Heat-bath dynamics of sequences of 4 letters with forbidden neighbours

Each site of an infinite chain holds one of a, b, c, d. There may be no string bd, ca, cc or da. All allowed configurations have equal weight. At rate 1 each site is redrawn given all the others. Bound the generator's gap Δ in equilibrium.

All bounds are rounded outwards (lower ones down, upper ones up). The percentage width comes from the printed bounds, as does the percentage after “at least”, which is rounded down.

Minus the generator is H = Σhᵢ, with projectors hᵢ = 1 − (conditional average over site i). In each context, with a dot for that site, the odds of a:b:c:d are
1:1:0:0 in a·a b·a b·c
1:1:1:1 in a·b
1:1:0:1 in a·c
1:0:1:1 in a·d
1:1:1:0 in b·b
1:0:1:0 in b·d
0:1:0:1 in c·b c·c d·c
0:1:1:1 in d·b
0:0:1:1 in d·d
Elsewhere its value is forced.
The moves connect all fillings of 2 or more sites, so only constants are invariant.

Path coupling gives Δ ≥ κ if a one-site difference between two copies always heals faster, by κ, than it spreads. The same update rule extends to forbidden configurations, so the copies may pass through those. The difference heals at rate 1, and spreads at the total variation by which it shifts a neighbour's law. When the site beyond is a, b, c, d, that is:
difference | left | right | worst total
a/b | 1/2, 1/3, 1/2, 2/3 | 0, 1/4, 1/3, 1/3 | 1
a/c | 1/3, 0, 1/2, 1/2 | 1/2, 1/2, 1/3, 2/3 | 7/6
a/d | 2/3, 1/2, 1, 1 | 1/2, 1/4, 1/3, 1/3 | 3/2
b/c | 1/4, 1/3, 0, 1/3 | 1/2, 2/3, 1/2, 1 | 4/3
b/d | 1/4, 1/3, 1/2, 1/3 | 1/2, 1/3, 1/2, 1/2 | 1
c/d | 1/3, 1/2, 1/2, 1/2 | 0, 1/3, 0, 1/2 | 1
So κ = 1 − 3/2 = −1/2, which fails.

H² is H plus anticommutators, and only nearby ones can be negative. They obey {hᵢ,hⱼ} ≥ −c(hᵢ + hⱼ), with c the largest canonical correlation below 1 between the two sites, given the rest. The leading cases, one for each nonzero value:
context | joint weights | c²
a··a | [[1,1,0,0], [1,1,0,0], [0,1,0,0], [0,1,0,0]] | 1/4
a··c | [[1,1,0,1], [1,1,0,0], [0,1,0,1], [0,1,0,1]] | 144x² − 46x + 1 = 0, x = (23 + √385)/144
a··d | [[1,0,1,1], [1,0,1,0], [0,0,0,1], [0,0,1,1]] | 36x² − 17x + 1 = 0, x = (17 + √145)/72
b··a | [[1,1,0,0], [1,1,0,0], [0,1,0,0], [0,0,0,0]] | 1/6
b··d | [[1,0,1,1], [1,0,1,0], [0,0,0,1], [0,0,0,0]] | 1/2
c··b | [[0,0,0,0], [1,1,1,0], [0,0,0,0], [0,1,1,1]] | 1/3
d··d | [[0,0,0,0], [1,0,1,0], [0,0,0,1], [0,0,1,1]] | 16x² − 12x + 1 = 0, x = (3 + √5)/8
So c ≤ 0.81: H² ≥ (1 − 2c)H has coefficient −0.62 and fails.

The transfer matrix on a, b, c, d is [[1,1,1,1], [1,1,1,0], [0,1,0,1], [0,1,1,1]]. From x⁴ − 3x³ + x − 1 = 0 its top eigenvalue is 2.923, with left vector (1, 1.923, 1.433, 1.265) and right (1, 0.7749, 0.4902, 0.6579). Unrounded, these give P(aa) = 0.085, P(ab) = 0.066, P(ac) = 0.042, P(ad) = 0.056, P(ba) = 0.163, P(bb) = 0.127, P(bc) = 0.080, P(cb) = 0.094, P(cd) = 0.080, P(db) = 0.083, P(dc) = 0.053, P(dd) = 0.071.

Upper bounds. A test function Σₓe^(ikx)uₓ gives Δ ≤ f/S, its Dirichlet form over its variance, per site. Below, [w] is 1 where the string w occurs and 0 elsewhere. For u = [a] − [d] at k = 0, f sums probability × rate × |change|² over one direction of each move that contributes: a(b→a)a 0.02908 × 1/2 × 1; a(b→a)b 0.02253 × 1/4 × 1; a(b→a)c 0.01425 × 1/3 × 1; a(c→a)b 0.02253 × 1/4 × 1; a(c→a)d 0.01913 × 1/3 × 1; a(d→a)b 0.02253 × 1/4 × 4; a(d→a)c 0.01425 × 1/3 × 4; a(d→a)d 0.01913 × 1/3 × 4; a(d→b)b 0.02253 × 1/4 × 1; a(d→b)c 0.01425 × 1/3 × 1; a(d→c)b 0.02253 × 1/4 × 1; a(d→c)d 0.01913 × 1/3 × 1; b(b→a)a 0.05592 × 1/2 × 1; b(b→a)b 0.04333 × 1/3 × 1; b(b→a)c 0.02741 × 1/2 × 1; b(c→a)b 0.04333 × 1/3 × 1; b(c→a)d 0.03679 × 1/2 × 1; c(d→b)b 0.03229 × 1/2 × 1; c(d→b)c 0.02042 × 1/2 × 1; d(d→b)b 0.02851 × 1/3 × 1; d(d→b)c 0.01803 × 1/2 × 1; d(d→c)b 0.02851 × 1/3 × 1; d(d→c)d 0.02420 × 1/2 × 1. S is the Fourier sum of the covariances at all distances, and both come from unrounded values. The best few distinct bounds from each length of string, with k the best multiple of π/2 or π/3 for each u:
u | mean | covariance at distance 0, 1, … | k | S | f | Δ ≤
[c] | 0.175 | 0.144, −0.0305, 0.0104 | π | 0.2325 | 0.1080 | 0.465
[d] | 0.207 | 0.164, 0.0280, 0.00564 | 0 | 0.2278 | 0.1056 | 0.464
[a] − [d] | 0.0417 | 0.454, 0.0981, 0.0106 | 0 | 0.6615 | 0.2818 | 0.427
[b] − [c] | 0.196 | 0.506, −0.0862, 0.0131 | π | 0.726 | 0.333 | 0.459
[cd] | 0.0801 | 0.0737, −0.00642, 0.00296 | π | 0.0929 | 0.0696 | 0.750
[dd] | 0.0707 | 0.0657, 0.0192, 0.00328 | 0 | 0.1116 | 0.08918 | 0.800
Optimizing u on 2, 3, 4, 5 sites (8, 23, 67, 196 parameters, 0.2 s) gives Δ ≤ 0.341, 0.3223, 0.3199, 0.3196 at k = 7π/48, π/12, π/16, π/16.

Lower bounds. Let εₘ be the least nonzero level of m consecutive terms with the worst fixed boundary. Terms more than 1 apart commute, so their products are ≥ 0, and ‖h‖ ≤ 1. Squaring the block and adding its translates, as Knabe did, then gives Δ ≥ (mεₘ − 1)/(m − 1). Gosset and Mozgunov's weights j(m + 1 − j) on the terms give (35/32)(ε₅ − 1/7) at m = 5. A semidefinite program also finds a γ for which H² − γH splits into positive m-term pieces and positive distant products, so Δ ≥ γ.
m | largest matrix | εₘ ≥ | that boundary | Knabe | Gosset–Mozgunov | unknowns in the program | γ | seconds
2 | 12 | 0.1909 | d…d | none | none | 26 | fails (≈ −0.29) | 0.05
3 | 35 | 0.2233 | c…d | none | none | 316 | 0.289 | 0.2
4 | 102 | 0.2494 | d…d | none | 0.0588 | 2976 | 0.3165 | 8
5 | 298 | 0.2635 | c…d | 0.0793 | 0.131 | – | not run | 0.2

So 0.3165 ≤ Δ ≤ 0.3196, a width of 0.97% of the upper bound. The level ε₅ ≤ 0.2636, with 1, 6, 11, 45, 37% of its energy on successive terms, lies at least 16% below Δ: the ends put it inside the bulk gap.